Two-orbital bosons with pair exchange on the rhombic chain at filling 2

Each site of the infinite rhombic chain (each hub A is linked to the next through two B sites in parallel) holds any number of bosons a and b, with n = n_a + n_b. An A site (1/3 of all) has 4 neighbours, and a B site has 2 neighbours.
H = −Σ_⟨ij⟩ K_ij + Σ u_i, with K_ij = a_i†a_j + b_i†b_j + h.c. and u = 2.2n(n − 1) − 0.2(a†² + b†²)(a² + b²).
Bound e, the lowest energy per site at mean density ⟨n⟩ = 2.

Bounds and percentage ranges are rounded outwards (lower ends down, upper ends up). Gaps and other percentages come from the printed numbers.

Anderson's bound writes H as a sum of overlapping cluster Hamiltonians h, each at least its lowest level. A chemical potential handles the density: replacing u by v = u − 4.5n shifts e by −9. Each h conserves N = Σ n, so small N can be diagonalized (levels at or near the minimum are rounded down, to certified floors). For the tail of large N, h is bounded by a sum of one-site floors, since ±K_ij ≤ n_i + n_j, and (a†² + b†²)(a² + b²) ≤ n² gives u ≥ −2.2n + 2n².
A bond, from A to B, has h = −K₁₂ + ¼v₁ + ½v₂. For N = 0…6 the lowest levels are 0, −2.835, −4.867, −6.173, −6.8802, −6.861, −6.245. For whole n the floor is 0.5n² − 2.675n ≥ n − 6.7 on A and n² − 4.35n ≥ n − 7.05 on B, so h ≥ N − 13.75, which is at least −6.75 from N = 7 on. So e ≥ 9 + 4/3 × (−6.8802) ≥ −0.174.

Trial states bound e from above. The best Gutzwiller product of one-site states that was found has probabilities P(0), P(1), … ≈ 0.020, 0.201, 0.425, 0.276, 0.070, 0.008, <0.001, … with a condensate amplitude of 1.40 on A, and 0.022, 0.282, 0.492, 0.182, 0.021, 0.001, <0.001, … with a condensate amplitude of 1.25 on B. From its unrounded amplitudes, on-site energy 5.401 and hopping −4.679 give e ≤ 0.722. Products of clusters of 2 and 1 sites, holding 1/4 of the bonds, give 0.692. Matrix-product states of bond dimension 2, 4 and 8 give 0.594, 0.552 and 0.533.

In the table, a cluster's bonds first have equal weights within a class, each with its share of its ends. Then each u, n and bond gets its own weight. The chemical potential is optimized for every entry. Sectors up to the listed N are certified one by one, on symmetric states, which hold the lowest level by Perron–Frobenius. Gaps from the reweighted bounds to 0.533 are relative to T = 4.75, the size of the hopping energy in the matrix-product state.
clusters | sites | N ≤ | states in the largest sector | e ≥ (equal) | e ≥ (reweighted) | gap | seconds
bonds | 2 | 18 | 1330 | −0.172 | −0.172 | 15% | 0.4
pairs of adjacent bonds | 3, 3 | 11 | 2240 | 0.133 | 0.189 | 7.2% | 1
4-rings | 4 | 14 | 31008 | 0.285 | 0.285 | 5.2% | 6

At the optimum the 4-site cluster has N = 8 and 9 with weights 0.83 and 0.17. Thus 0.285 ≤ e ≤ 0.533, and the Gutzwiller bound is too high by 3.9% to 9.2% of T.

With the hopping scaled by s, using reweighted pairs of adjacent bonds:
s | e ≥ | Gutzwiller e ≤
1/4 | 3.336 | 3.601
1/2 | 2.484 | 2.890
3/4 | 1.383 | 1.858
5/4 | −1.055 | −0.472
3/2 | −2.332 | −1.707
2 | −4.952 | −4.255
As e is concave in s, the true hopping energy at s = 1 is at least (−4.952 − 0.533)/1 = −5.485 and at most (0.533 − 2.484)/0.5 = −3.902.